Seven particles with springs and a Gaussian core in two dimensions: the lowest level of each permutation symmetry

Seven particles of equal mass move in the two-dimensional continuum at zero total momentum, with H = Σpᵢ²/2m + Σv(rᵢⱼ) over 21 pairs and v(r) = r² + 8 exp(−(r/0.5)²). Units are ħ = m = 1. Functions of their positions are sorted by Young diagrams, from the symmetric [7] to the antisymmetric [1,1,1,1,1,1,1]. Bound the bottom E of the spectrum for each diagram. Which orderings follow?

Bounds are rounded outwards (lower ones down, upper ones up). Gaps come from the printed numbers.

Pairs. At zero total momentum H is the sum over pairs of ap² + v with a = 2/7 (Hall–Post), so an even pair is above that operator's lowest even level, and an odd pair above its lowest odd one. These are at least 2.300 and 2.648. On average, even pairs outnumber odd ones by the diagram's content, Σ(column − row).
Stars. H is also half the sum, over each choice of a central particle, of the others moving independently around it in ap² + v with a = 1/6 (Lévy-Leblond). They must fill its levels as if each column of the diagram were one kind of fermion. Let Fₙ be the sum of the lowest n states; labels such as 1p count the levels within a partial wave. A column of length n then contributes [(7 − n)Fₙ + nFₙ₋₁]/2. The lowest states are at or above 2.058 (1s), 2.255 (1p ×2), 2.740 (1d ×2) and 3.394 (1f ×2).
diagram | content | even, odd pairs | pairs: E ≥
[7] | 21 | 21, 0 | 48.30
[6,1] | 14 | 17.5, 3.5 | 49.51
[5,2] | 9 | 15, 6 | 50.38
[5,1,1] | 7 | 14, 7 | 50.73
[4,3] | 6 | 13.5, 7.5 | 50.91
[4,2,1] | 3 | 12, 9 | 51.43
[4,1,1,1] | 0 | 10.5, 10.5 | 51.95
[3,3,1] | 1 | 11, 10 | 51.78
[3,2,2] | −1 | 10, 11 | 52.12
[3,2,1,1] | −3 | 9, 12 | 52.47
[3,1,1,1,1] | −7 | 7, 14 | 53.17
[2,2,2,1] | −6 | 7.5, 13.5 | 52.99
[2,2,1,1,1] | −9 | 6, 15 | 53.52
[2,1,1,1,1,1] | −14 | 3.5, 17.5 | 54.39
[1,1,1,1,1,1,1] | −21 | 0, 21 | 55.60
Stars beat pairs for none of these; for [1,1,1,1,1,1,1] they give 3.5 F₆ ≥ 54.04.

Upper bounds come from one determinant for each column, a product that has exactly that symmetry because the columns fill nested sets of oscillator orbitals, the lowest being exp(−r²/2s), filled in the order x, y, xx, xy, …. With Q quanta, their internal kinetic energy is (Q + 6)/2s, and their potential energy is a sum of Talmi integrals Iₖ, the means of v in the densities r²ᵏ exp(−r²/2s). As v is convex in r², any tangent α + λr² lies below it, and that solvable problem bounds E from the same side (envelope theory). The gap to the best lower bound is relative to the trial state's kinetic energy.
diagram | Q | ⟨V⟩ | s | E ≤ | envelope: E ≥ | gap
[7] | 0 | 21I₀ | 0.651 | 59.02 | 30.02 | 233%
[6,1] | 1 | (35/2)I₀ + (7/2)I₁ | 0.574 | 60.16 | 32.24 | 175%
[5,2] | 2 | (59/4)I₀ + (11/2)I₁ + (3/4)I₂ | 0.518 | 61.38 | 34.70 | 142%
[5,1,1] | 2 | 14I₀ + 7I₁ | 0.515 | 60.62 | 34.70 | 127%
[4,3] | 3 | (51/4)I₀ + 6I₁ + (9/4)I₂ | 0.475 | 62.90 | 37.40 | 127%
[4,2,1] | 3 | (23/2)I₀ + (17/2)I₁ + I₂ | 0.471 | 61.59 | 37.40 | 106%
[4,1,1,1] | 4 | (81/8)I₀ + 10I₁ − (11/8)I₂ + (9/4)I₃ | 0.444 | 63.93 | 40.30 | 106%
[3,3,1] | 4 | (39/4)I₀ + (17/2)I₁ + (11/4)I₂ | 0.438 | 62.99 | 40.30 | 98%
[3,2,2] | 4 | 9I₀ + 10I₁ + 2I₂ | 0.436 | 62.18 | 40.30 | 88%
[3,2,1,1] | 5 | (131/16)I₀ + (181/16)I₁ − (27/16)I₂ + (51/16)I₃ | 0.417 | 65.13 | 43.36 | 96%
[3,1,1,1,1] | 6 | (25/4)I₀ + (107/8)I₁ − (7/2)I₂ + (39/8)I₃ | 0.395 | 66.32 | 46.56 | 87%
[2,2,2,1] | 6 | 6I₀ + (99/8)I₁ − (3/4)I₂ + (27/8)I₃ | 0.392 | 65.64 | 46.56 | 83%
[2,2,1,1,1] | 7 | (79/16)I₀ + (221/16)I₁ − (63/16)I₂ + (99/16)I₃ | 0.377 | 67.94 | 49.88 | 84%
[2,1,1,1,1,1] | 8 | 3I₀ + 17I₁ − 8I₂ + 9I₃ | 0.363 | 69.17 | 53.30 | 77%
[1,1,1,1,1,1,1] | 11 | (173/8)I₁ − (39/2)I₂ + (207/8)I₃ − (53/4)I₄ + (25/4)I₅ | 0.335 | 75.88 | 63.96 | 47%

What follows. The bounds order 9 of the 105 pairs of diagrams: [7], [6,1], [5,2], [5,1,1], [4,3], [4,2,1], [4,1,1,1], [3,3,1] and [3,2,2] are below [1,1,1,1,1,1,1].